# A lower bound that keeps the on-site repulsion, by freezing one spin at a time: the π electrons of the cyclopentadienyl radical with its C5–H10 bond stretched to 1.95 Å

The cyclopentadienyl radical (C₅H₅, SMILES C1=CC=C[CH]1, with its heavy atoms numbered from the left), with its C5–H10 bond stretched from 1.08 to 1.95 Å. Bond lengths in Å: C1–C2, C3–C4 1.37; C2–C3 1.46; C4–C5, C1–C5 1.42. We keep 5 electrons in 5 atom-centred combinations of ROHF/6-31G* orbitals of the doublet, and freeze the other 30. They are 1 = p(C1), 2 = p(C2), 3 = p(C3), 4 = p(C4), 5 = p(C5). Only the Coulomb integrals (pp|qq) are kept, and the mean field of the others is included in h.

H = Σ h_pq E_pq + ½ Σ (pq|rs) (E_pq E_rs − δ_qr E_ps), where E_pq = a†_p↑ a_q↑ + a†_p↓ a_q↓. It is defined by these rounded integrals, in units of 10 millihartree, with h_pq = h_qp and (pq|rs) = (qp|rs) = (rs|pq). Any others are zero.
h11 = −145, h22 = −144, h33 = −144, h44 = −145, h55 = −144, h12 = −14, h15 = −14, h23 = −13, h25 = 1, h34 = −14, h35 = 1, h45 = −14
(11|11) = 62, (11|22) = 33, (11|33) = 21, (11|44) = 21, (11|55) = 32, (22|22) = 61, (22|33) = 31, (22|44) = 21, (22|55) = 22, (33|33) = 61, (33|44) = 33, (33|55) = 22, (44|44) = 62, (44|55) = 32, (55|55) = 62

Proved bounds are rounded outwards, gaps and percentages come from the printed bounds, and a number after “at most” is rounded up. Means, estimates and other approximate numbers below are rounded one at a time, so a list of them can miss its exact total in the last digit, and one that shows as zero may just be small.

The aim is to bound the lowest energy E of 5 electrons from below, by an argument whose matrices have only one row for each orbital. Write n1 = E_11, T12 = E_12 + E_21 and so on, and |A|² = A†A.

## A trial state

For an upper bound use a Gutzwiller state ψ. Start from the determinant with these molecular orbitals, given as unnormalized combinations of orbitals 1 to 5:
two electrons in each of (50, 45, 1, −5, 21) and (−5, 1, 45, 50, 21)
one up electron in (11, −34, −34, 11, 50)
Expand it in occupations of the original orbitals, and multiply each term by g_p for every doubly occupied p, with g = (0.75, 0.6, 0.6, 0.75, 0.6).
Summing exactly over its 100 determinants gives, for the occupations and the main hops,
⟨n1⟩ ≈ 1.10, ⟨n2⟩ ≈ 0.97, ⟨n3⟩ ≈ 0.97, ⟨n4⟩ ≈ 1.10, ⟨n5⟩ ≈ 0.86, ⟨T12⟩ ≈ 1.56, ⟨T15⟩ ≈ 0.90, ⟨T23⟩ ≈ 0.48, ⟨T34⟩ ≈ 1.56, ⟨T45⟩ ≈ 0.90
The one-electron part of H has the mean −797.446 and the repulsion 293.256, both rounded up, so E ≤ −504.19.

## Dropping the fluctuations

Measure the charges from round values near their means, δn = n − (1.1, 1, 1, 1.1, 0.8), and let W = ½ Σ (pp|qq) δn_p δn_q, summed over all p and q. Then
H − W = −422.59 − 5.1 n1 − 5.5 n2 − 5.5 n3 − 5.1 n4 − 11 n5 − 14 T12 − 14 T15 − 13 T23 + T25 − 14 T34 + T35 − 14 T45
Call the matrix of this one-electron operator F. Its eigenvalues, rounded down and checked exactly, are −33.48, −17.12, −14.16, 15.99 and 16.55. The Coulomb matrix (pp|qq) is positive definite, so dropping W and filling the lowest levels gives Onsager's bound, E ≥ −422.59 − 2·33.48 − 2·17.12 − 14.16 = −537.95.

That is about 33.76 below the upper bound, and ⟨W⟩ in ψ accounts for 25.01 of it, because hopping keeps the charges fluctuating:
⟨δn1²⟩ ≈ 0.36, ⟨δn2²⟩ ≈ 0.32, ⟨δn3²⟩ ≈ 0.32, ⟨δn4²⟩ ≈ 0.36, ⟨δn5²⟩ ≈ 0.26

## How much on-site repulsion can be kept

The next argument can handle on-site terms ½ u_p δn_p², so take as much of them out of W as leaves the rest a sum of squares. Then Σ u_p c_p² can't exceed Σ (pp|qq) c_p c_q for any charges c that add up to zero. The tightest limits from moving one charge between two orbitals, along with the tightest for each orbital, are
u1 + u2 ≤ 57, u1 + u5 ≤ 60, u2 + u3 ≤ 60, u3 + u4 ≤ 57
W is smallest on a pattern of charges near c = (−2, 3, −3, 2, 0), which gives the limit 4 u1 + 9 u2 + 9 u3 + 4 u4 ≤ 580.
Each unit of u_p gains about ½ ⟨δn_p²⟩, and the estimates here use unrounded values. Equal values can go up to about 22.3, for an estimated gain of 18.0. By this estimate, it is better to spend where the fluctuation is largest for its coefficient in these limits. Within the limits from every possible c, we maximize a weighted sum of the √(u_p + ū), where ū is the limit for equal values. We try weighting by the fluctuations, and then by how fast each u_p raises the next argument's bound, and keep the u with the higher bound. Tuning numerically gives
u = (24, 21, 21, 24, 21), with an estimated gain of 18.1.
The δn add up to zero, so eliminate δn5 from W′ = W − ½ Σ u_p δn_p² and complete the square in each of the others in turn. The weights are about 7.5, 5.2, 1.8 and 0.48, all positive, so W′ ≥ 0, and dropping it leaves a Hubbard model.

## Freezing one spin at a time

Let z_p = n_p − 1 and s_pσ = 2 a†_pσ a_pσ − 1, which is ±1. Then ½ u_p z_p² = Δ_p (1 + s_p↑ s_p↓), with Δ = u/4. Following Langer and Mattis, give half of this interaction to each spin. The up electrons then move in a potential ±Δ_p that the down electrons set:
K↑ = Σ M_pq (a†_p↑ a_q↑ − ½ δ_pq), with M_pq = f_pq + δ_pq Δ_p s_p↓,
and likewise for K↓. Off the diagonal, f = F. On it, f_pp = F_pp − u_p z̄_p − μ − v_p, where z̄ = z − δn is roughly the mean of z, and μ is a chemical potential, which is tuned, and usually puts zero between the filled and empty eigenvalues of f, or near a half-filled one. The terms v_p z_p are held back to cancel ones that the squares will produce, so v is adjusted to match those, both before and after the squares are rounded. Take
Δ = (6, 5.25, 5.25, 6, 5.25)
z̄ = (0.1, 0, 0, 0.1, −0.2)
μ = −13
v = (0.1, 0.4, 0.3, 0, −0.1)
Then f has the diagonal (5.4, 7.1, 7.2, 5.5, 6.3). The constant gains tr F + Σ Δ + ½ Σ u z̄² + μ Σ z, and becomes −422.59 − 32.2 + 27.75 + 0.66 = −426.38. So
H ≥ K↑ + K↓ − 426.38 + 0.1 z1 + 0.4 z2 + 0.3 z3 − 0.1 z5

For two vectors χ and φ, let C = Σ χ_p a_p↑ and B = Σ (Mφ)_p a_p↑. The s_p↓ commute with every a_q↑, so B†B + BB† is just |Mφ|², and the terms with six fermion operators cancel between these two squares:
|wC + B|² + |wC† − B†|² = w² |χ|² + |Mφ|² + w ([C†, B] + [B†, C])
If the χ and φ run over dual bases, the commutators add up to 4K↑. Since s² = 1, |Mφ|² = φ·Qφ + 2 Σ Δ_p φ_p (fφ)_p s_p↓, where Q = f² + Δ². So, dividing by 4w and adding the two spins,
K↑ + K↓ ≥ −Σ (w |χ|² + φ·Qφ/w)/2 − Σ r_p z_p, with r_p = Δ_p Σ φ_p (fφ)_p/w,
where the unlabelled sums run over the basis, and each member has its own w > 0. Call the first sum the cost. The lower triangle of Q, rounded, is
1: 457
2: −189, 444
3: 168, −185, 445
4: 196, 168, −192, 458
5: −178, 196, 197, −179, 461

## Choosing the basis

The simplest choice makes χ = φ each orbital in turn, with w = √Q_pp. The cost is then about 21.4 + 21.1 + 21.1 + 21.4 + 21.5 = 106.5, which would give about −532.9 if the terms in z still cancelled. That wastes the off-diagonal part of Q. Replacing the basis vector φ⁽ᵏ⁾ by φ⁽ᵏ⁾ − x φ⁽ʲ⁾, and χ⁽ʲ⁾ by χ⁽ʲ⁾ + x χ⁽ᵏ⁾, keeps the bases dual. To second order it is best at x = Q_jk/(w_j (w_j + w_k)), where it gains Q_jk²/(2 w_j w_k (w_j + w_k)). These are the pairs with a Q_jk that is not rounded to zero, or the twelve largest if there are more, worked out from the unrounded Q.

| j, k | x | estimated gain |
| --- | --- | --- |
| 1, 2 | −0.21 | 0.93 |
| 1, 3 | 0.18 | 0.74 |
| 1, 4 | 0.21 | 0.98 |
| 1, 5 | −0.19 | 0.80 |
| 2, 3 | −0.21 | 0.91 |
| 2, 4 | 0.19 | 0.74 |
| 2, 5 | 0.22 | 1.00 |
| 3, 4 | −0.21 | 0.96 |
| 3, 5 | 0.22 | 1.00 |
| 4, 5 | −0.20 | 0.81 |

No basis can bring the cost below the trace of √Q, which is about 92.7. That is reached when Σ w χχᵀ = √Q, so take the χ from completing squares in √Q, which to first order gives the x above. We choose the basis before the last adjustment of v, and so with a Q slightly different from the one shown. The dual vectors φ form a triangular matrix. Round it to one decimal, move entries below its diagonal by 0.1 where that lowers the cost, and drop those that gain almost nothing. The χ are then the exact duals of the φ, and are shown rounded. Each w is near √(φ·Qφ/|χ|²), and each cost (w |χ|² + φ·Qφ/w)/2 is rounded up.

| φ | χ | φ·Qφ | w | cost |
| --- | --- | --- | --- | --- |
| (1, 0, 0, 0, 0) | (1, −0.2, 0.24, 0.37, −0.25) | 457.2 | 19 | 24.36 |
| (0.2, 1, 0, 0, 0) | (0, 1, −0.2, 0.36, 0.328) | 386.7 | 17 | 22.23 |
| (−0.2, 0.2, 1, 0, 0) | (0, 0, 1, −0.3, 0.56) | 355.4 | 16 | 22.34 |
| (−0.5, −0.3, 0.3, 1, 0) | (0, 0, 0, 1, −0.2) | 166.9 | 13 | 13.18 |
| (0.2, −0.5, −0.5, 0.2, 1) | (0, 0, 0, 0, 1) | 116.7 | 11 | 10.81 |

They give r ≈ (0.09, 0.36, 0.28, −0.04, −0.14). Since |z_p| ≤ 1, what is left of Σ (v_p − r_p) z_p is at least −0.15. Hence
E ≥ −426.38 − 24.36 − 22.23 − 22.34 − 13.18 − 10.81 − 0.15 = −519.45
which closes 55% of the gap between Onsager's bound and the upper bound.

## Where the slack is

The lower bound is at most 15.26 below the upper bound. Evaluating each nonnegative part in ψ shows where that slack lies.

| part | slack |
| --- | --- |
| W′, the repulsion that was dropped | 6.96 |
| the squares of the first row | 0.84 |
| the squares of the second row | 1.39 |
| the squares of the third row | 1.28 |
| the squares of the fourth row | 1.51 |
| the squares of the fifth row | 3.11 |
| rounding, and the leftover terms in z | 0.17 |

## Result

So −519.45 ≤ E ≤ −504.19 is proved for this Hamiltonian. The window is 15.26 wide (about 153 millihartree). Diagonalizing in floating point gives E ≈ −505.47, which isn't part of the proof.

# The same method for the out-of-plane π electrons of cis-hex-3-ene-1,5-diyne

cis-hex-3-ene-1,5-diyne (C₆H₄, SMILES C#C/C=C\C#C, with its heavy atoms numbered from the left). Bond lengths in Å: C1–C2, C5–C6 1.20; C3–C4 1.34. We keep 6 electrons in 6 atom-centred combinations of RHF/6-31G orbitals, and freeze the other 34. They are 1 = p(C1), 2 = p(C2), 3 = p(C3), 4 = p(C4), 5 = p(C5), 6 = p(C6). Only the Coulomb integrals (pp|qq) are kept, and the mean field of the others is included in h.

H = Σ h_pq E_pq + ½ Σ (pq|rs) (E_pq E_rs − δ_qr E_ps), where E_pq = a†_p↑ a_q↑ + a†_p↓ a_q↓. It is defined by these rounded integrals, in units of 10 millihartree, with h_pq = h_qp and (pq|rs) = (qp|rs) = (rs|pq). Any others are zero.
h11 = −131, h22 = −156, h33 = −159, h44 = −159, h55 = −156, h66 = −131, h12 = −19, h13 = 3, h23 = −14, h24 = 1, h25 = −1, h34 = −15, h35 = 1, h45 = −14, h46 = 3, h56 = −19
(11|11) = 63, (11|22) = 35, (11|33) = 19, (11|44) = 14, (11|55) = 14, (11|66) = 12, (22|22) = 65, (22|33) = 33, (22|44) = 21, (22|55) = 18, (22|66) = 14, (33|33) = 63, (33|44) = 33, (33|55) = 21, (33|66) = 14, (44|44) = 63, (44|55) = 33, (44|66) = 19, (55|55) = 65, (55|66) = 35, (66|66) = 63

The aim is to bound the lowest energy E of 6 electrons from below, by an argument whose matrices have only one row for each orbital.

## A trial state

For an upper bound use a Gutzwiller state ψ. Start from the determinant with these molecular orbitals, given as unnormalized combinations of orbitals 1 to 6:
two electrons in each of (−3, 3, 20, 20, 3, −3), (20, 14, 3, −2, 0, 1) and (1, 0, −2, 3, 14, 20)
Expand it in occupations of the original orbitals, and multiply each term by g_p for every doubly occupied p, with g = (0.5, 0.95, 0.65, 0.65, 0.95, 0.5).
Summing exactly over its 400 determinants gives, for the occupations and the main hops,
⟨n1⟩ ≈ 1.03, ⟨n2⟩ ≈ 0.98, ⟨n3⟩ ≈ 1.00, ⟨n4⟩ ≈ 1.00, ⟨n5⟩ ≈ 0.98, ⟨n6⟩ ≈ 1.03, ⟨T12⟩ ≈ 1.79, ⟨T23⟩ ≈ 0.57, ⟨T34⟩ ≈ 1.69, ⟨T45⟩ ≈ 0.57, ⟨T56⟩ ≈ 1.79
The one-electron part of H has the mean −999.7202 and the repulsion 364.2501, both rounded up, so E ≤ −635.47.

## Dropping the fluctuations

Measure the charges from round values near their means, δn = n − (1, 1, 1, 1, 1, 1), and let W = ½ Σ (pp|qq) δn_p δn_q, summed over all p and q. Then
H − W = −526 − 5.5 n1 − 2.5 n2 − 7.5 n3 − 7.5 n4 − 2.5 n5 − 5.5 n6 − 19 T12 + 3 T13 − 14 T23 + T24 − T25 − 15 T34 + T35 − 14 T45 + 3 T46 − 19 T56
Its eigenvalues, rounded down and checked exactly, are −31.29, −24.79, −18.11, −0.5, 17.89 and 25.77. The Coulomb matrix (pp|qq) is positive definite, so dropping W and filling the lowest levels gives Onsager's bound, E ≥ −526 − 2·31.29 − 2·24.79 − 2·18.11 = −674.38.

That is about 38.91 below the upper bound, and ⟨W⟩ in ψ accounts for 30.82 of it, because hopping keeps the charges fluctuating:
⟨δn1²⟩ ≈ 0.32, ⟨δn2²⟩ ≈ 0.35, ⟨δn3²⟩ ≈ 0.33, ⟨δn4²⟩ ≈ 0.33, ⟨δn5²⟩ ≈ 0.35, ⟨δn6²⟩ ≈ 0.32

## How much on-site repulsion can be kept

The next argument can handle on-site terms ½ u_p δn_p², so take as much of them out of W as leaves the rest a sum of squares. Then Σ u_p c_p² can't exceed Σ (pp|qq) c_p c_q for any charges c that add up to zero. The tightest limits from moving one charge between two orbitals, along with the tightest for each orbital, are
u1 + u2 ≤ 58, u2 + u3 ≤ 62, u3 + u4 ≤ 60, u4 + u5 ≤ 62, u5 + u6 ≤ 58
W is smallest on a pattern of charges near c = (1, −2, 2, −2, 2, −1), which gives the limit u1 + 4 u2 + 4 u3 + 4 u4 + 4 u5 + u6 ≤ 398.
Equal values can go up to about 22.0, for an estimated gain of 21.9. Tuning numerically gives
u = (29, 20, 20, 20, 20, 29), with an estimated gain of 22.9.
With these values, the rest of W is smallest on a pattern of charges near c = (−2, 3, −3, 3, −3, 2), which gives the limit 4 u1 + 9 u2 + 9 u3 + 9 u4 + 9 u5 + 4 u6 ≤ 978.
The δn add up to zero, so eliminate δn6 from W′ = W − ½ Σ u_p δn_p² and complete the square in each of the others in turn. The weights are about 22, 4.5, 7.4, 5.9 and 0.88, all positive, so W′ ≥ 0, and dropping it leaves a Hubbard model.

## Freezing one spin at a time

Take
Δ = (7.25, 5, 5, 5, 5, 7.25)
z̄ = (0, 0, 0, 0, 0, 0)
μ = −8
v = (0, 0.1, 0, 0, 0.2, −0.2)
Then f has the diagonal (2.5, 5.4, 0.5, 0.5, 5.3, 2.7). The constant gains tr F + Σ Δ + ½ Σ u z̄² + μ Σ z, and becomes −526 − 31 + 34.5 = −522.5. So
H ≥ K↑ + K↓ − 522.5 + 0.1 z2 + 0.2 z5 − 0.2 z6

The lower triangle of Q, rounded, is
1: 429
2: −192, 613
3: 275, −156, 456
4: −64, 230, −43, 456
5: 22, −39, 230, −154, 612
6: 0, 22, −64, 276, −194, 430

## Choosing the basis

The simplest choice makes χ = φ each orbital in turn, with w = √Q_pp. The cost is then about 20.7 + 24.8 + 21.4 + 21.4 + 24.7 + 20.7 = 133.7, which would give about −656.2 if the terms in z still cancelled. That wastes the off-diagonal part of Q. These are the pairs with a Q_jk that is not rounded to zero, or the twelve largest if there are more, worked out from the unrounded Q.

| j, k | x | estimated gain |
| --- | --- | --- |
| 1, 2 | −0.20 | 0.79 |
| 1, 3 | 0.32 | 2.03 |
| 1, 4 | −0.07 | 0.11 |
| 2, 3 | −0.14 | 0.50 |
| 2, 4 | 0.20 | 1.08 |
| 2, 5 | −0.03 | 0.02 |
| 3, 4 | −0.05 | 0.05 |
| 3, 5 | 0.23 | 1.08 |
| 3, 6 | −0.07 | 0.11 |
| 4, 5 | −0.16 | 0.49 |
| 4, 6 | 0.31 | 2.04 |
| 5, 6 | −0.17 | 0.81 |

No basis can bring the cost below the trace of √Q, which is about 123.9. That is reached when Σ w χχᵀ = √Q, so take the χ from completing squares in √Q, which to first order gives the x above.

| φ | χ | φ·Qφ | w | cost |
| --- | --- | --- | --- | --- |
| (1, 0, 0, 0, 0, 0) | (1, −0.2, 0.32, −0.108, −0.002, 0.045) | 428.8 | 19 | 22.27 |
| (0.2, 1, 0, 0, 0, 0) | (0, 1, −0.1, 0.19, 0.03, −0.02) | 553.5 | 23 | 24.08 |
| (−0.3, 0.1, 1, 0, 0, 0) | (0, 0, 1, 0.1, 0.28, −0.09) | 316.4 | 17 | 18.63 |
| (0.1, −0.2, −0.1, 1, 0, 0) | (0, 0, 0, 1, −0.2, 0.42) | 389.4 | 18 | 21.77 |
| (0.1, −0.1, −0.3, 0.2, 1, 0) | (0, 0, 0, 0, 1, −0.1) | 465.8 | 21 | 21.7 |
| (−0.1, 0.1, 0.1, −0.4, 0.1, 1) | (0, 0, 0, 0, 0, 1) | 247.2 | 16 | 15.73 |

They give r ≈ (0.02, 0.15, −0.03, 0.05, 0.15, −0.18). Since |z_p| ≤ 1, what is left of Σ (v_p − r_p) z_p is at least −0.22. Hence
E ≥ −522.5 − 22.27 − 24.08 − 18.63 − 21.77 − 21.7 − 15.73 − 0.22 = −646.9
which closes 71% of the gap between Onsager's bound and the upper bound.

## Where the slack is

The lower bound is at most 11.43 below the upper bound.

| part | slack |
| --- | --- |
| W′, the repulsion that was dropped | 7.95 |
| the squares of the first row | 0.11 |
| the squares of the second row | 0.82 |
| the squares of the third row | 0.65 |
| the squares of the fourth row | 0.57 |
| the squares of the fifth row | 0.82 |
| the squares of the sixth row | 0.26 |
| rounding, and the leftover terms in z | 0.25 |

## Result

So −646.90 ≤ E ≤ −635.47 is proved for this Hamiltonian. The window is 11.43 wide (about 114 millihartree). Diagonalizing in floating point gives E ≈ −636.26, which isn't part of the proof.

# The same method for the out-of-plane π electrons of cis-hex-3-ene-1,5-diyne with its C5–C6 bond stretched to 1.60 Å

cis-hex-3-ene-1,5-diyne (C₆H₄, SMILES C#C/C=C\C#C, with its heavy atoms numbered from the left), with its C5–C6 bond stretched from 1.20 to 1.60 Å. Bond lengths in Å: C1–C2 1.20; C3–C4 1.34. We keep 6 electrons in 6 atom-centred combinations of RHF/6-31G orbitals, and freeze the other 34. They are 1 = p(C1), 2 = p(C2), 3 = p(C3), 4 = p(C4), 5 = p(C5), 6 = p(C6). Only the Coulomb integrals (pp|qq) are kept, and the mean field of the others is included in h.

H = Σ h_pq E_pq + ½ Σ (pq|rs) (E_pq E_rs − δ_qr E_ps), where E_pq = a†_p↑ a_q↑ + a†_p↓ a_q↓. It is defined by these rounded integrals, in units of 10 millihartree, with h_pq = h_qp and (pq|rs) = (qp|rs) = (rs|pq). Any others are zero.
h11 = −130, h22 = −156, h33 = −159, h44 = −160, h55 = −153, h66 = −120, h12 = −19, h13 = 3, h23 = −14, h24 = 1, h25 = −1, h34 = −15, h35 = 2, h45 = −14, h46 = 2, h56 = −10
(11|11) = 63, (11|22) = 35, (11|33) = 19, (11|44) = 14, (11|55) = 14, (11|66) = 12, (22|22) = 65, (22|33) = 33, (22|44) = 21, (22|55) = 18, (22|66) = 13, (33|33) = 63, (33|44) = 33, (33|55) = 20, (33|66) = 13, (44|44) = 63, (44|55) = 32, (44|66) = 17, (55|55) = 62, (55|66) = 30, (66|66) = 59

The aim is to bound the lowest energy E of 6 electrons from below, by an argument whose matrices have only one row for each orbital.

## A trial state

For an upper bound use a Gutzwiller state ψ. Start from the determinant with these molecular orbitals, given as unnormalized combinations of orbitals 1 to 6:
two electrons in each of (−7, 7, 50, 48, 9, −12), (50, 37, 8, −5, −1, 3) and (1, −1, −5, 12, 33, 50)
Expand it in occupations of the original orbitals, and multiply each term by g_p for every doubly occupied p, with g = (0.5, 0.95, 0.6, 0.7, 0.85, 0.3).
Summing exactly over its 400 determinants gives, for the occupations and the main hops,
⟨n1⟩ ≈ 0.99, ⟨n2⟩ ≈ 1.01, ⟨n3⟩ ≈ 0.99, ⟨n4⟩ ≈ 1.03, ⟨n5⟩ ≈ 1.01, ⟨n6⟩ ≈ 0.97, ⟨T12⟩ ≈ 1.79, ⟨T23⟩ ≈ 0.55, ⟨T34⟩ ≈ 1.63, ⟨T45⟩ ≈ 0.77, ⟨T56⟩ ≈ 1.49
The one-electron part of H has the mean −971.36 and the repulsion 354.13, both rounded up, so E ≤ −617.23.

## Dropping the fluctuations

Measure the charges from round values near their means, δn = n − (1, 1, 1, 1, 1, 1), and let W = ½ Σ (pp|qq) δn_p δn_q, summed over all p and q. Then
H − W = −511.5 − 4.5 n1 − 3.5 n2 − 9.5 n3 − 11.5 n4 − 8 n5 − 5.5 n6 − 19 T12 + 3 T13 − 14 T23 + T24 − T25 − 15 T34 + 2 T35 − 14 T45 + 2 T46 − 10 T56
Its eigenvalues, rounded down and checked exactly, are −32.79, −23.95, −15.62, −3.68, 10.57 and 22.93. The Coulomb matrix (pp|qq) is positive definite, so dropping W and filling the lowest levels gives Onsager's bound, E ≥ −511.5 − 2·32.79 − 2·23.95 − 2·15.62 = −656.22.

That is about 38.99 below the upper bound, and ⟨W⟩ in ψ accounts for 28.84 of it, because hopping keeps the charges fluctuating:
⟨δn1²⟩ ≈ 0.32, ⟨δn2²⟩ ≈ 0.35, ⟨δn3²⟩ ≈ 0.32, ⟨δn4²⟩ ≈ 0.34, ⟨δn5²⟩ ≈ 0.27, ⟨δn6²⟩ ≈ 0.21

## How much on-site repulsion can be kept

The next argument can handle on-site terms ½ u_p δn_p², so take as much of them out of W as leaves the rest a sum of squares. Then Σ u_p c_p² can't exceed Σ (pp|qq) c_p c_q for any charges c that add up to zero. The tightest limits from moving one charge between two orbitals, along with the tightest for each orbital, are
u1 + u2 ≤ 58, u2 + u3 ≤ 62, u3 + u4 ≤ 60, u4 + u5 ≤ 61, u5 + u6 ≤ 61
W is smallest on a pattern of charges near c = (1, −2, 2, −2, 2, −1), which gives the limit u1 + 4 u2 + 4 u3 + 4 u4 + 4 u5 + u6 ≤ 394.
Equal values can go up to about 21.8, for an estimated gain of 19.8. Tuning numerically gives
u = (28, 21, 18, 22, 20, 27), with an estimated gain of 20.4.
With these values, the rest of W is smallest on a pattern of charges near c = (−3, 4, −3, 3, −3, 2), which gives the limit 9 u1 + 16 u2 + 9 u3 + 9 u4 + 9 u5 + 4 u6 ≤ 1259.
The δn add up to zero, so eliminate δn6 from W′ = W − ½ Σ u_p δn_p² and complete the square in each of the others in turn. The weights are about 22, 4.5, 7.3, 6.2 and 1.0, all positive, so W′ ≥ 0, and dropping it leaves a Hubbard model.

## Freezing one spin at a time

Take
Δ = (7, 5.25, 4.5, 5.5, 5, 6.75)
z̄ = (0, 0, 0, 0, 0, 0)
μ = −10
v = (0.1, 0.2, −0.2, −0.7, −0.3, 1.2)
Then f has the diagonal (5.4, 6.3, 0.7, −0.8, 2.3, 3.3). The constant gains tr F + Σ Δ + ½ Σ u z̄² + μ Σ z, and becomes −511.5 − 42.5 + 34 = −520. So
H ≥ K↑ + K↓ − 520 + 0.1 z1 + 0.2 z2 − 0.2 z3 − 0.7 z4 − 0.3 z5 + 1.2 z6

The lower triangle of Q, rounded, is
1: 448
2: −264, 626
3: 284, −172, 455
4: −64, 230, −41, 457
5: 25, −51, 230, −72, 331
6: 0, 12, −50, 145, −84, 160

## Choosing the basis

The simplest choice makes χ = φ each orbital in turn, with w = √Q_pp. The cost is then about 21.2 + 25.0 + 21.3 + 21.4 + 18.2 + 12.7 = 119.8, which would give about −639.8 if the terms in z still cancelled. That wastes the off-diagonal part of Q. These are the pairs with a Q_jk that is not rounded to zero, or the twelve largest if there are more, worked out from the unrounded Q.

| j, k | x | estimated gain |
| --- | --- | --- |
| 1, 2 | −0.27 | 1.43 |
| 1, 3 | 0.32 | 2.11 |
| 1, 4 | −0.07 | 0.11 |
| 2, 3 | −0.15 | 0.60 |
| 2, 4 | 0.20 | 1.06 |
| 2, 5 | −0.05 | 0.07 |
| 3, 4 | −0.04 | 0.04 |
| 3, 5 | 0.27 | 1.72 |
| 3, 6 | −0.07 | 0.14 |
| 4, 5 | −0.09 | 0.17 |
| 4, 6 | 0.20 | 1.14 |
| 5, 6 | −0.15 | 0.50 |

No basis can bring the cost below the trace of √Q, which is about 109.8. That is reached when Σ w χχᵀ = √Q, so take the χ from completing squares in √Q, which to first order gives the x above.

| φ | χ | φ·Qφ | w | cost |
| --- | --- | --- | --- | --- |
| (1, 0, 0, 0, 0, 0) | (1, −0.3, 0.4, −0.06, −0.03, 0.02) | 448 | 19 | 23.72 |
| (0.3, 1, 0, 0, 0, 0) | (0, 1, 0, 0.2, −0.02, −0.06) | 508 | 22 | 23.03 |
| (−0.4, 0, 1, 0, 0, 0) | (0, 0, 1, 0, 0.4, −0.04) | 299 | 16 | 18.64 |
| (0, −0.2, 0, 1, 0, 0) | (0, 0, 0, 1, −0.1, 0.21) | 390.14 | 19 | 20.29 |
| (0.2, 0, −0.4, 0.1, 1, 0) | (0, 0, 0, 0, 1, −0.1) | 193.3 | 14 | 13.98 |
| (0, 0.1, 0, −0.2, 0.1, 1) | (0, 0, 0, 0, 0, 1) | 108.6 | 10 | 10.43 |

They give r ≈ (0.17, 0.17, −0.25, −0.70, −0.32, 1.28). Since |z_p| ≤ 1, what is left of Σ (v_p − r_p) z_p is at least −0.25. Hence
E ≥ −520 − 23.72 − 23.03 − 18.64 − 20.29 − 13.98 − 10.43 − 0.25 = −630.34
which closes 66% of the gap between Onsager's bound and the upper bound.

## Where the slack is

The lower bound is at most 13.11 below the upper bound.

| part | slack |
| --- | --- |
| W′, the repulsion that was dropped | 8.43 |
| the squares of the first row | 0.32 |
| the squares of the second row | 0.86 |
| the squares of the third row | 0.67 |
| the squares of the fourth row | 0.88 |
| the squares of the fifth row | 1.28 |
| the squares of the sixth row | 0.39 |
| rounding, and the leftover terms in z | 0.28 |

## Result

So −630.34 ≤ E ≤ −617.23 is proved for this Hamiltonian. The window is 13.11 wide (about 131 millihartree). Diagonalizing in floating point gives E ≈ −618.44, which isn't part of the proof.